The critical coupling of a finite-range well in two dimensions

(a) A particle in two dimensions has H = p² − λv, with ħ = 1, v = 2 − r for r < 1 and v = 0 beyond. Enclose the coupling λ₁ above which it has a negative level with angular momentum ℓ = 1.
(b) As in (a), with v = 3 − r in place of 2 − r.
(c) As in (a), with v = 4 − r in place of 2 − r.

Bounds are rounded outwards (lower ones down, upper ones up), and β is rounded up. Gaps and percentages come from the rounded numbers as printed.

(a) Writing ψ = re^(iθ)f(r) makes f a radial function in 4 dimensions, with ∇²f = f″ + 3f′/r and weight r³. At zero energy f ∝ 1/r² outside, so f′(1) = −2f(1). Let G invert f ↦ −∇²f; here Grⁿ = ((n + 4)/2 − rⁿ⁺²)/((n + 2)(n + 4)). Then 1/λ₁ is the top eigenvalue of the positive Birman–Schwinger operator K = Gv. The trace of K is (Gv)(0) = 1/2 − 1/6 = 1/3, so λ₁ ≥ 3.

For f > 0 and g = Kf, −∇²g = vf, so Barta's inequality and the Rayleigh quotient of g give inf f/g ≤ λ₁ ≤ ∫vfg/∫vg². Integrals use ∫rⁿ = 1/(n + 4) with the weight.

With f = 1, vf = 2 − r and g = (1/60)h, where h = 20 − 15r² + 4r³.
  (20 − 15r² + 4r³)(f/g − 3) = 45r² − 12r³ = r²(45 − 12r) ≥ 0
  ∫vfh = 10 − 4 − 5 + 23/7 − 1/2 = 53/14
  ∫vh² = 200 − 80 − 200 + 920/7 + 145/4 − 155/3 + 76/5 − 16/11 = 229879/4620
So λ₁ ≥ 3 and λ₁ ≤ 60·(53/14)/(229879/4620) < 4.566.

By the trace, K's other eigenvalues are at most 1/3 − 229879/1049400 ≤ 0.12 = β. This f has ∫vf² = 1/2 − 1/5 = 3/10, and Temple's inequality for K gives λ₁ ≥ (∫vfg − β∫vf²)/(∫vg² − β∫vfg) = (53/840 − 0.12·(3/10))/(229879/16632000 − 0.12·(53/840)) > 4.335.

So 4.335 ≤ λ₁ ≤ 4.566, a gap of 5.1% of λ₁ itself. Numerically (uncertified) λ₁ ≈ 4.5236. On the same scale the lower bounds 3.000, 3.000 and 4.335 miss it by 34%, 34% and 4.2%, and the upper by 0.94%.

(b) The trace of K is (Gv)(0) = 3/4 − 1/6 = 7/12, so λ₁ ≥ 12/7 > 1.714.

With f = 1, vf = 3 − r and g = (1/120)h, where h = 70 − 45r² + 8r³.
  (70 − 45r² + 8r³)(f/g − 12/7) = 540r²/7 − 96r³/7 = r²(540/7 − 96r/7) ≥ 0
  ∫vfh = 105/2 − 14 − 45/2 + 69/7 − 1 = 174/7
  ∫vh² = 3675 − 980 − 3150 + 1380 + 4955/8 − 465 + 456/5 − 64/11 = 512493/440
So λ₁ ≥ 12/7 > 1.714 and λ₁ ≤ 120·(174/7)/(512493/440) < 2.561.

By the trace, K's other eigenvalues are at most 7/12 − 1195817/3062400 ≤ 0.2 = β. This f has ∫vf² = 3/4 − 1/5 = 11/20, and Temple's inequality for K gives λ₁ ≥ (∫vfg − β∫vf²)/(∫vg² − β∫vfg) = (29/140 − 0.2·(11/20))/(170831/2112000 − 0.2·(29/140)) > 2.461.

So 2.461 ≤ λ₁ ≤ 2.561, a gap of 3.9% of λ₁ itself. Numerically (uncertified) λ₁ ≈ 2.5413. On the same scale the lower bounds 1.714, 1.714 and 2.461 miss it by 33%, 33% and 3.2%, and the upper by 0.78%.

(c) The trace of K is (Gv)(0) = 1 − 1/6 = 5/6, so λ₁ ≥ 6/5 = 1.2.

With f = 1, vf = 4 − r and g = (1/30)h, where h = 25 − 15r² + 2r³.
  (25 − 15r² + 2r³)(f/g − 6/5) = 18r² − 12r³/5 = r²(18 − 12r/5) ≥ 0
  ∫vfh = 25 − 5 − 10 + 23/7 − 1/4 = 365/28
  ∫vh² = 625 − 125 − 500 + 1150/7 + 100 − 155/3 + 38/5 − 4/11 = 253933/1155
So λ₁ ≥ 6/5 = 1.2 and λ₁ ≤ 30·(365/28)/(253933/1155) < 1.779.

By the trace, K's other eigenvalues are at most 5/6 − 507866/903375 ≤ 0.28 = β. This f has ∫vf² = 1 − 1/5 = 4/5, and Temple's inequality for K gives λ₁ ≥ (∫vfg − β∫vf²)/(∫vg² − β∫vfg) = (73/168 − 0.28·(4/5))/(253933/1039500 − 0.28·(73/168)) > 1.716.

So 1.716 ≤ λ₁ ≤ 1.779, a gap of 3.6% of λ₁ itself. Numerically (uncertified) λ₁ ≈ 1.7661. On the same scale the lower bounds 1.200, 1.200 and 1.716 miss it by 32%, 32% and 2.8%, and the upper by 0.73%.